Stark shift of 4-fluorobenzaldehyde at 40 kV/cm

Treat 4-fluorobenzaldehyde (SMILES O=Cc1ccc(F)cc1), with the dihedral C–C–C–O near 0°, as a rigid rotor with principal axes a, b and c, ignoring nuclear spin and any torsion or inversion (whose tunnelling can average away a component of a real dipole). Its calculated dipole (B3LYP/def2-SVPD) is 1.77 D along the a axis and 1.61 D along the b axis. With no angular momentum about the field, a state is a function of the field's direction n = (x, y, z) in the frame (a, b, c). In GHz, with its rounded rotational constants, a coupling of 0.5034 per D·kV/cm and L = −i n×∇ on the unit sphere,

H = 5.08 L_x² + 0.971 L_y² + 0.815 L_z² − 35.6x − 32.4y.

Bound its lowest eigenvalue E, and how well 40 kV/cm orients the dipole. All claims are about this model, not about experiment.

Bounds, including derived ones and any figure marked "at least", are rounded outwards (lower ones down, upper ones up), and the field term's minimum is rounded down. Gaps and percentages come from the printed bounds.

The field term alone gives E ≥ −48.1365. To use the kinetic energy, take Barta's bound E ≥ min Hψ/ψ with ψ = exp(k·n). The linear part of this local energy is (1.786k_x − 35.6)x + (5.895k_y − 32.4)y, when k_z = 0, and the rest is −5.08(n×k)_x² − 0.971(n×k)_y² − 0.815(n×k)_z². Cancelling the linear part, with k ≈ (19.9, 5.5, 0), proves E ≥ −540, worse than before. The better choice k = (2.6, 1.7, 0) has

Hψ/ψ ≈ −30.956x − 22.379y − 2.355x² + 7.205xy − 5.509y² − 21.245z².

Add 21.25(x² + y² + z² − 1), which is zero, and complete the squares:

18.89(x + 0.1907y − 0.8192)² + 15.05(y − 0.5473)² + 0.00484z² − 38.438.

Done in exact fractions, this gives E ≥ −38.44.

From above, k = (3.3, 2.2, 0) has |⟨n⟩| = coth 2|k| − 1/(2|k|) = 0.873932, with |k| = 3.96611, and energy (0.873932/3.96611)(0.893·3.3² + 2.9475·2.2² − 35.6·3.3 − 32.4·2.2). Hence E ≤ −36.30.

For a convergent ladder, keep the spherical harmonics up to J, and within the rest replace the field term by its minimum, about −48.1365. That lowers H and leaves only shell J + 1 coupled; higher shells lie above 0.815(J + 2)(J + 3) − 48.1365. At J = 0 the coupled levels solve E = −35.6²/[3(−46.35 − E)] − 32.4²/[3(−42.24 − E)], the rest of shell 1 lies at −42.09, and the bound is the least of all these.

J | lower | Ritz (upper) | gap/|E| | time
0 | −59 | 0 | 162% | 4 ms
1 | −54 | −26 | 77% | 5 ms
2 | −49 | −33 | 44% | 5 ms
3 | −41.6 | −35.8 | 16% | 6 ms
4 | −37.01 | −36.38 | 1.7% | 8 ms
5 | −36.520 | −36.480 | 0.11% | 9 ms
6 | −36.4947 | −36.4920 | 0.0074% | 10 ms
7 | −36.49327 | −36.49312 | 0.00041% | 10 ms
8 | −36.493207 | −36.493200 | 1.9×10⁻⁵% | 20 ms
9 | −36.493205 | −36.493203 | 5.5×10⁻⁶% | 20 ms

So the exponentials miss E by 5.3% from below and 0.53% from above, and the ladder passes them at J = 4 and J = 4. Second-order perturbation theory, −(35.6²/1.786 + 32.4²/5.895)/3 = −296, is too low by at least 250. Harmonic libration about the field, with quanta 8.858 and 16.51, gives half their sum less 48.1365, or −35.45, too high by at least 1.0. Taken alone, the dipole along a gives [−28.082, −28.081] and the dipole along b gives [−20.672, −20.671]; their sum is too low by at least 12.

E is concave in the field, and its slope against the relative field is −√(35.6² + 32.4²)⟨cos⟩, for the angle between dipole and field. At 39.6 and 40.4 kV/cm it is at least −36.07584 and −36.9109, against at most −36.4932 midway. So (−36.07584 + 36.4932)/0.01 ≤ √(35.6² + 32.4²)⟨cos⟩ ≤ (−36.4932 + 36.9109)/0.01, and for 4-fluorobenzaldehyde ⟨cos⟩ lies in [0.86703, 0.86775]. The last Ritz state has ⟨n⟩ = (0.723, 0.495, 0), uncertified, for a dipole along (0.74, 0.673, 0). The next eigenvalue of this H, 1.786 above E without a field, lies in [−27.15144, −27.15143] by the last row's matrices, which is 9.34176 to 9.34178 above it.

Gaps and ratios use the printed bounds unless stated. Intermediate decimals and uncertified values are each rounded from full precision. The comparisons with E use the table's best bounds, which are tighter than the worked exponentials'.